CO¹³⁺ at a bond length of 0.1 in a magnetic field of 50, m = −1: a lower bound from the local energy, built term by term

An electron moves around two fixed nuclei on the z axis: A, of charge 8, at z = −0.05, and B, of charge 6, at z = 0.05. Its distances are a from A, b from B and ρ from the axis. A magnetic field of strength 50 is parallel to z. In the symmetric gauge, and with spin left out, it adds 50²/8 times the squared distance from the axis, and 50/2 times the angular momentum about it. E is the lowest level with angular momentum −1 about the z axis. In atomic units, without the constant Coulomb energy between A and B,
  H = −∇²/2 + V, with V = −8/a − 6/b − 25 + 625ρ²/2.
A large variational calculation gives E ≈ −26.9673 (computed), and the continuum for this symmetry starts at 25. The task is to prove a lower bound without a basis set.

Use the prolate spheroidal coordinates λ = 10(a + b) and μ = 10(a − b), and let p = λ² − μ², so that λ ≥ 1, −1 ≤ μ ≤ 1 and V = 25(1 − μ²)(λ² − 1)/32 − 25 − 280λ/p + 40μ/p. The lowest state is unique and has no nodes beyond those that its symmetry forces, so it is χ times a function of λ and μ, where χ = x − iy. As ∇²χ = 0, ∇²(χf) = χΔf, where Δf = ∇²f + 2∇χ·∇f/χ. Then
  |∇λ|² = 400(λ² − 1)/p, |∇μ|² = 400(1 − μ²)/p, ∇λ·∇μ = 0, Δλ = 1600λ/p, Δμ = −1600μ/p.

The local energy of φ = χ exp(−S) is
  W = Hφ/φ = V + ΔS/2 − |∇S|²/2.
For any state ψ of this form, integration by parts gives ⟨ψ|H − W|ψ⟩ = ∫|∇ψ − ψ∇φ/φ|²/2 ≥ 0, so E ≥ inf W (Barta's inequality). Here S must be finite inside the region. It may have cusps, but no kink across a surface, which would add a delta function to W. W is concave in the coefficients of S, so optimizing them is a convex problem with one constraint for each configuration, and only a few constraints are active. Adding a multiple of f to S changes W at the rate Δf/2 − ∇S·∇f. It can raise the best bound by at most its coefficient times the sum of these rates, weighted by the active constraints' Lagrange multipliers. Limits are for ε → 0⁺. Where W diverges, the constraint is that its leading coefficient is not negative, and the rates are those of that coefficient. The rates use the printed coefficients. Multipliers and optimized values are only computed. The multipliers add up to 1, apart from those where W diverges, and negligible ones are left out. “Proved” means that W ≥ the bound, with its denominators cleared, was verified rigorously for all configurations by Bernstein subdivision. Proved bounds are rounded down, and the gaps and their percentages come from the bounds and E as printed.

Start with S = αλ + βμ, for which
  W = −200α²(λ² − 1)/p − 200β²(1 − μ²)/p + 25(1 − μ²)(λ² − 1)/32 − 25 + 40(20α − 7)λ/p + 40(1 − 20β)μ/p.
With β = 0.05 and α = 0.35, E ≥ −50 is proved, which leaves a gap of 23 to the computed E.
At the optimum, the active constraints are:
  (1) λ = 11, μ = 1 (on the axis, 0.50 from B): W = −200α² + 220α/3 − 20β/3 − 151/3, multiplier 1
  (2) λ = 1, μ = ε − 1 (at A): εW → 400α + 400β − 160, multiplier 0.092
  (3) λ = 1 + ε, μ = 1 (at B): εW → 400α − 400β − 120, multiplier 0.075
Constraint (1) lies on μ = 1, where
  W = −200α² − 25 + 40(1 − 20β)/(λ² − 1) + 40(20α − 7)λ/(λ² − 1).

Each new term comes from a scan of simple ones, with constants sized from the variational wave function. Every candidate in turn is added, with all the coefficients roughly optimized, and one is picked by how much of the gap it closes, with a penalty for a long Δf. The other candidates shown are sampled afterwards, favouring those that gain, but leaving out any that beat it or nearly tie. Pairs of the candidates shown are tried too, though some may be skipped. A pair is kept only if it looks clearly better than those tried that include the term picked and have no tiny coefficient. The search also tries dropping a term that it added earlier, or changing any constant in it. These tries are reported only when they are adopted.

Round 1. About 60 candidates are tried for a term γf, including these:
  f = μ⁴, Δf = 1600(3μ² − 7μ⁴)/p.
  f = λ(1 − μ²)(λ² − 1)/(2 + λ), Δf = (−3200(λ − 2λ³ + λ³μ²)/(2 + λ) − 800(1 − 6λ² − μ² + 5λ⁴ + 6λ²μ² − 5λ⁴μ²)/(2 + λ)² + 800(λ − 2λ³ − λμ² + λ⁵ + 2λ³μ² − λ⁵μ²)/(2 + λ)³)/p.
  f = μ², Δf = 800(1 − 5μ²)/p.
  f = (1 − μ²)(λ² − 1), Δf = 3200.
The rates are left out, because not all their weighted sums are reliable.
With all the coefficients optimized again:
  f | best γ | bound
  μ⁴ | −0.020 | −48.3
  λ(1 − μ²)(λ² − 1)/(2 + λ) | 0.019 | −29.0
  μ² | −0.027 | −48.4
  (1 − μ²)(λ² − 1) | 0.015 | −30.8
Keep λ(1 − μ²)(λ² − 1)/(2 + λ), so that S = αλ + βμ + γλ(1 − μ²)(λ² − 1)/(2 + λ).
With γ = 0.019, β = 0.05 and α = 0.365, E ≥ −29.1 is proved, which leaves a gap of 2.1.
At the optimum, the active constraints are:
  (1) λ = 5, μ = −0.15 (0.24 from A): multiplier 0.82
  (2) λ = 2.8, μ = 1 (on the axis, 0.090 from B): multiplier 0.1
  (3) λ = 2.8, μ = −1 (on the axis, 0.090 from A): multiplier 0.08
Constraint (3) lies on μ = −1, where
  W = −200α² − 25 + 1600γλ/(2 + λ) + 40(20β − 1)/(λ² − 1) + 40(20α − 7)λ/(λ² − 1).

Round 2. About 60 candidates are tried for a term δf, including these:
  f = λμ, Δf = 0.
  f = λ/(5 + λ), Δf = (1600λ/(5 + λ) + 800(1 − 3λ²)/(5 + λ)² + 800(λ³ − λ)/(5 + λ)³)/p.
  f = ln(100 + λ² − μ²), Δf = (1600(λ² − μ² − λ⁴ + μ⁴)/(100 + λ² − μ²)² − 800(2 − 5λ² − 5μ²)/(100 + λ² − μ²))/p.
  f = (1 − μ²)(λ² − 1)/λ, Δf = 800(1/λ³ + 2/λ − μ²/λ³ + λ − 6μ²/λ + 3λμ²)/p.
  f = ln(100 + λ²), Δf = (800(5λ² − 1)/(100 + λ²) + 1600(λ² − λ⁴)/(100 + λ²)²)/p.
With all the coefficients optimized again:
  f | rates at (1), (2), (3) | weighted sum | best δ | bound
  λμ | 18, −150, 150 | 12 | no gain (meaning under about 1% of what is left to gain)
  λ/(5 + λ) | −3.8, 11, 11 | −1.1 | −0.30 | −28.74
  ln(100 + λ² − μ²) | −1.3, 15, 15 | 1.6 | 0.48 | −28.48
  (1 − μ²)(λ² − 1)/λ | −113, 571, 571 | 10 | no gain
  ln(100 + λ²) | −1.2, 13, 13 | 1.4 | 0.36 | −28.71
Keep ln(100 + λ² − μ²), so that S = αλ + βμ + γλ(1 − μ²)(λ² − 1)/(2 + λ) + δ ln(100 + λ² − μ²).
With δ = 0.5, γ = 0.0176, β = 0.05 and α = 0.337, E ≥ −28.55 is proved, which leaves a gap of 1.6.
At the optimum, the active constraints are:
  (1) λ = 5.4, μ = −0.25 (0.26 from A): multiplier 0.77
  (2) λ = 10, μ = 1 (on the axis, 0.45 from B): multiplier 0.1
  (3) λ = 2, μ = 1 (on the axis, 0.050 from B): multiplier 0.07
  (4) λ = 2, μ = −1 (on the axis, 0.050 from A): multiplier 0.06

Round 3. About 60 candidates are tried for a term ηf, including these:
  f = 1/(2 + λ + μ), Δf = (1600(μ − λ)/(2 + λ + μ)² + 800(λ² − μ²)/(2 + λ + μ)³)/p.
  f = (1 − μ²)(λ² − 1)/(100 + λ²), Δf = (3200(λ² − μ²)/(100 + λ²) − 800(1 − 10λ² − μ² + 9λ⁴ + 10λ²μ² − 9λ⁴μ²)/(100 + λ²)² + 3200(λ² − 2λ⁴ − λ²μ² + λ⁶ + 2λ⁴μ² − λ⁶μ²)/(100 + λ²)³)/p.
  f = μ²/(1 + μ²), Δf = 800(1 − 8μ² − μ⁴)/((1 + μ²)³(λ² − μ²)).
  f = ln(2 + λ), Δf = (1600λ/(2 + λ) − 400(λ² − 1)/(2 + λ)²)/p.
  f = (1 − μ²)(λ² − 1)/λ.
  f = 1/λ, Δf = −800(1/λ³ + 1/λ)/p.
With all the coefficients optimized again:
  f | rates at (1), (2), (3), (4) | weighted sum | best η | bound
  1/(2 + λ + μ) | 2.1, 0.67, −1.8, −58 | −1.9 | −0.29 | −28.28
  (1 − μ²)(λ² − 1)/(100 + λ²) | −5.6, 8, 15, 15 | −1.6 | −0.15 | −28.37
  μ²/(1 + μ²) | 7.0, −4.0, −130, −130 | −12 | −0.012 | −28.38
  ln(2 + λ) | −11, −7.6, 85, 85 | 1.8 | 0.43 | −28.01
  (1 − μ²)(λ² − 1)/λ | −110, 160, 800, 800 | 35 | 0.0022 | −28.45
  1/λ | 4.3, 1.1, −48, −48 | −2.8 | −0.20 | −28.35
Some of their pairs, including the one that looked best, as ηf + ζg:
  f | g | best η, ζ | bound
  (1 − μ²)(λ² − 1)/(100 + λ²) | ln(2 + λ) | −0.26, 0.72 | −27.78
  (1 − μ²)(λ² − 1)/(100 + λ²) | (1 − μ²)(λ² − 1)/λ | −0.73, 0.016 | −27.34
  (1 − μ²)(λ² − 1)/(100 + λ²) | 1/λ | −0.042, −0.16 | −28.35
  ln(2 + λ) | (1 − μ²)(λ² − 1)/λ | 0.65, −0.0030 | −27.97
Keep (1 − μ²)(λ² − 1)/(100 + λ²) and (1 − μ²)(λ² − 1)/λ, so that S = αλ + βμ + γλ(1 − μ²)(λ² − 1)/(2 + λ) + δ ln(100 + λ² − μ²) + η(1 − μ²)(λ² − 1)/(100 + λ²) + ζ(1 − μ²)(λ² − 1)/λ.
With ζ = 0.016, η = −0.74, δ = 0.52, γ = 0.0217, β = 0.053 and α = 0.3323, E ≥ −27.35 is proved, which leaves a gap of 0.38.

So far, S = 0.3323λ + 0.053μ + 0.0217λ(1 − μ²)(λ² − 1)/(2 + λ) + 0.52 ln(100 + λ² − μ²) − 0.74(1 − μ²)(λ² − 1)/(100 + λ²) + 0.016(1 − μ²)(λ² − 1)/λ
gives E ≥ −27.35. The gap is 1.7% of the first one, and 0.74% of the binding energy. Optimized, all the terms give −27.34, and leaving out one that was added earlier would give:
  without λ(1 − μ²)(λ² − 1)/(2 + λ): −44.2
  without ln(100 + λ² − μ²): −27.97
  without (1 − μ²)(λ² − 1)/(100 + λ²): −28.45

The search went further. Those steps are left out, as each gained little or was not proved, but they did lead to a better bound. The best one proved is E ≥ −27.34, which leaves a gap of 0.37, and comes from
  S = 0.3314λ + 0.053μ + 0.0217λ(1 − μ²)(λ² − 1)/(2 + λ) + 0.54 ln(100 + λ² − μ²) − 0.75(1 − μ²)(λ² − 1)/(100 + λ²) + 0.016(1 − μ²)(λ² − 1)/λ − 0.001μ⁶.